Coupled CH₃ tops in methyl pyruvate

In methyl pyruvate (SMILES COC(=O)C(C)=O), with the dihedrals O(terminal)–C–C–O near 180° and O–C–O–C near 0°, top 1 is a CH₃ on C and top 2 a CH₃ on O. Let φᵢ be top i's angle from the potential's minimum, right-handed about the bond that points out to it. With pᵢ = −i∂/∂φᵢ, yᵢ = 1 − cos 3φᵢ and sᵢ = sin 3φᵢ, the model on the torus is, in cm⁻¹,

H = 5.34p₁² + 5.36p₂² − 0.24p₁p₂ + 191y₁ + 215y₂ + 3y₁y₂.

The potential was fitted to MP2/def2-TZVP energies of relaxed structures (rms error 7 cm⁻¹), and the kinetic terms come from the moments of inertia; the rounded numbers define H. Each pᵢ is conserved modulo 3. Let E(σ₁,σ₂) be the lowest level with pᵢ ≡ σᵢ, and bound E(0,0), E(1,0), E(0,1), E(1,1) and E(1,−1) well enough to order them. All claims are about this model, not about experiment.

Bounds, including derived ones and the separated tops' levels, are rounded outwards (lower ones down, upper ones up), unless marked ≈. The percentage comes from the printed numbers.

First separate the tops, using −0.24p₁p₂ ≥ −0.12(p₁² + p₂²) and 3y₁y₂ ≥ 0. Then H ≥ h₁ + h₂, with h₁ = 5.22p₁² + 191y₁ and h₂ = 5.24p₂² + 215y₂. Plane waves with a bounded tail give their two lowest levels from below: h₁ has 63.888 and 184.973 for σ = 0, and 63.899 and 184.588 for σ = ±1; h₂ has 68.109 and 197.588 for σ = 0, and 68.115 and 197.355 for σ = ±1. The sum of the two tops' lowest levels bounds a sector's lowest level. The smaller sum with one top excited, β, bounds its next level.

sector | separable bound | β
(0,0) | 131.997 | 253.082
(1,0) | 132.008 | 252.697
(0,1) | 132.003 | 253.088
(1,1) | 132.014 | 252.703
(1,−1) | 132.014 | 252.703

Against the upper bound E(0,0) ≤ 133.508111 found below, this is 1.51 too low (1.1% of E(0,0), in 300 ms), whereas the product state closest to the last Ritz vector below gives E(0,0) ≤ 133.5161, 0.0080 higher. Switching on one coupling at a time (uncertified), −0.24p₁p₂ moves the level by −0.0079 and leaves a slack of 1.4; 3y₁y₂ moves the level by 0.090 and leaves a slack of 0.091.

In waves with pᵢ = σᵢ + 3kᵢ, the diagonal is the kinetic energy plus 409, and the elements for a step in (p₁, p₂) are −97 for ±(3, 0), −109 for ±(0, 3), 0.75 for ±(3, 3) and 0.75 for ±(3, −3). Keep |kᵢ| ≤ M. The Ritz vector's mean and variance, evaluated exactly, go into Temple's inequality with β. In the table it first beats the separable bound at M = 3, where it is 133.5452 − 32.707/(253.082 − 133.5452) ≈ 133.272 for E(0,0). Differences between sectors are taken before the levels' bounds are rounded.

M | E(0,0) | E(1,0) − E(0,0) | E(0,1) − E(0,0) | E(1,1) − E(1,−1) | time
1 | [66, 164] | [−101, 100] | [−100, 101] | [−109, 109] | –
2 | [127.5, 135.3] | [−9, 9] | [−9, 9] | [−11, 11] | 20 ms
3 | [133.27, 133.55] | [−0.34, 0.31] | [−0.39, 0.31] | [−0.6, 0.6] | 30 ms
4 | [133.5047, 133.5085] | [0.0071, 0.0164] | [0.000, 0.012] | [−0.009, 0.009] | 50 ms
5 | [133.508089, 133.508112] | [0.012431, 0.012490] | [0.006995, 0.007073] | [−7×10⁻⁵, 7×10⁻⁵] | 70 ms
6 | [133.508110, 133.508111] | [0.012466, 0.012467] | [0.0070478, 0.0070482] | [−7.9×10⁻⁷, −2.5×10⁻⁷] | 90 ms
7 | [133.508110, 133.508111] | [0.012466, 0.012467] | [0.0070480, 0.0070481] | [−5.220×10⁻⁷, −5.208×10⁻⁷] | 100 ms
8 | [133.508110, 133.508111] | [0.012466, 0.012467] | [0.0070480, 0.0070481] | [−5.2137×10⁻⁷, −5.2136×10⁻⁷] | 300 ms

The sign of E(1,0) − E(0,0) is fixed at M = 4, the sign of E(0,1) − E(0,0) is fixed at M = 5 and the sign of E(1,1) − E(1,−1) is fixed at M = 6. The last row's bounds also put E(1,0) − E(0,1) in [0.0054183, 0.0054184] and E(1,1) − E(1,0) in [0.0070478, 0.0070479], so the order in methyl pyruvate is E(0,0) < E(0,1) < E(1,0) < E(1,1) < E(1,−1). The splitting E(1,0) − E(0,0) is 373.72 to 373.76 MHz. For independent tops the splittings would add; here the mean of E(1,±1) departs from that by an amount in [9.10×10⁻⁸, 9.11×10⁻⁸].

Gaps and ratios use the printed bounds unless stated. Intermediate decimals and uncertified values are each rounded from full precision. The conclusions use the row M = 8.